Driven two-photon Jaynes–Cummings model: which of two sectors lies lower

A doublet (σz = ±1, σ₊ = σ₋† = |↑⟩⟨↓|) couples to an untruncated oscillator a. In units of a's quantum,
H = a†a + 0.5σz + 0.3(a²σ₊ + a†²σ₋) + (σ₊ + σ₋).
E₁ is the lowest energy among the states that H connects to |0,↓⟩ (no quanta), and E₂ the same for |1,↓⟩. Enclose E₂ − E₁.

Bounds are rounded outwards (lower ones down, upper ones up), and pivots are rounded down. Gaps come from the printed numbers.

First sector. a²σ₊ annihilates |0,↓⟩, and σ₊ and a†²σ₋ alternately generate |0,↓⟩, |0,↑⟩, |2,↓⟩, |2,↑⟩, |4,↓⟩, …. In this chain d(n) = ⟨n|H|n⟩ and β(n) = ⟨n−1|H|n⟩², counting sites from 0.
|2j,↓⟩: d(2j) = 2j − 0.5, β(2j) = 0.09(2j)(2j−1).
|2j,↑⟩: d(2j+1) = 2j + 0.5, β(2j+1) = 1.
Thus d = −0.5, 0.5, 1.5, 2.5, 3.5, 4.5, 5.5, 6.5, … and β = 0, 1, 0.18, 1, 1.08, 1, 2.7, 1, ….

Second sector. a²σ₊ annihilates |1,↓⟩, and σ₊ and a†²σ₋ alternately generate |1,↓⟩, |1,↑⟩, |3,↓⟩, |3,↑⟩, |5,↓⟩, ….
|2j+1,↓⟩: d(2j) = (2j+1) − 0.5 = 2j + 0.5, β(2j) = 0.09(2j+1)(2j).
|2j+1,↑⟩: d(2j+1) = (2j+1) + 0.5 = 2j + 1.5, β(2j+1) = 1.
Thus d = 0.5, 1.5, 2.5, 3.5, 4.5, 5.5, 6.5, 7.5, … and β = 0, 1, 0.54, 1, 1.8, 1, 3.78, 1, ….

In the first sector, ψ = (50, −32, 6, −2) has Σψ² = 3564 and Σdψ² = −1250 + 512 + 54 + 10 = −674, and the links subtract 2(1600√1 + 192√0.18 + 12√1) ≥ 3386.9, so ⟨H⟩ ≤ (−674 − 3386.9)/3564 ≤ −1.139. For any weight q > 0, a link can lower the energy by at most qψ(n)² + (β/q)ψ(n−1)², by a completed square. So H ≥ diag R, with R(n) = d(n) − q(n) − β(n+1)/q(n+1) and q(0) = 0. In the second sector, q(2j) = 0.8(2j+1) and q(2j+1) = 3.2 give, for n ≥ 1,
R(2j) = 2j + 0.5 − 0.8(2j+1) − 0.3125 = 0.4j − 0.6125,
R(2j+1) = 2j + 1.5 − 3.2 − 0.1125(2j+2) = 1.775j − 1.925.
Beyond site 3, R(n) ≥ R(4) = 0.1875 ≥ x = −0.187, so there the pivots of H − x, eliminated inwards by p(n) = d(n) − x − β(n+1)/p(n+1), are at least q(n). From q(4) = 4, rounding down:
p(3): 3.687 − 1.8/4 → 3.237
p(2): 2.687 − 1/3.237 → 2.378
p(1): 1.687 − 0.54/2.378 → 1.459
p(0): 0.687 − 1/1.459 → 0.001
All are positive, so E₂ ≥ −0.187 > −1.139 ≥ E₁.

Conversely, for E₂, ψ = (20, −14, 4, −1) has Σψ² = 613 and Σdψ² = 200 + 294 + 40 + 3.5 = 537.5, and the links subtract 2(280√1 + 56√0.54 + 4√1) ≥ 650.3, so ⟨H⟩ ≤ (537.5 − 650.3)/613 ≤ −0.184. For E₁, q(2j) = 0.9(2j) and q(2j+1) = 3.2 give
R(2j) = 2j − 0.5 − 0.9(2j) − 0.3125 = 0.2j − 0.8125,
R(2j+1) = 2j + 0.5 − 3.2 − 0.1(2j+1) = 1.8j − 2.8.
Beyond site 3, R(n) ≥ R(4) = −0.4125 ≥ x = −1.141, and from q(4) = 3.6:
p(3): 3.641 − 1.08/3.6 → 3.341
p(2): 2.641 − 1/3.341 → 2.341
p(1): 1.641 − 0.18/2.341 → 1.564
p(0): 0.641 − 1/1.564 → 0.001
Hence 0.952 ≤ E₂ − E₁ ≤ −0.184 + 1.141 = 0.957.

With more digits, and the two gaps' sum relative to the splitting of about 0.954:
last site kept | E₁ | E₂ | both gaps/splitting | decided | time
1 | [−1.147, −1.118] | [−0.213, −0.118] | 0.13 | yes | 5 ms
2 | [−1.1400, −1.1373] | [−0.1858, −0.1775] | 0.012 | yes | 5 ms
3 | [−1.13983, −1.13959] | [−0.1857, −0.1845] | 0.0015 | yes | 4 ms
4 | [−1.139787, −1.139772] | [−0.185555, −0.185479] | 9.5e-5 | yes | 7 ms
So 0.954217 ≤ E₂ − E₁ ≤ 0.954308 from the last row, against 1 without the coupling. The last row's upper states have ⟨a†a⟩ ≈ 0.0206 and ⟨σz⟩ ≈ −0.423, against ⟨a†a⟩ ≈ 1.07 and ⟨σz⟩ ≈ −0.376 (uncertified).

With the couplings scaled by λ:
λ | E₂ − E₁
0.25 | [0.999, 1.000]
0.5 | [0.993, 0.994]
0.75 | [0.978, 0.979]
1 | [0.954, 0.955]
1.25 | [0.921, 0.922]
1.5 | [0.880, 0.881]
2 | [0.773, 0.774]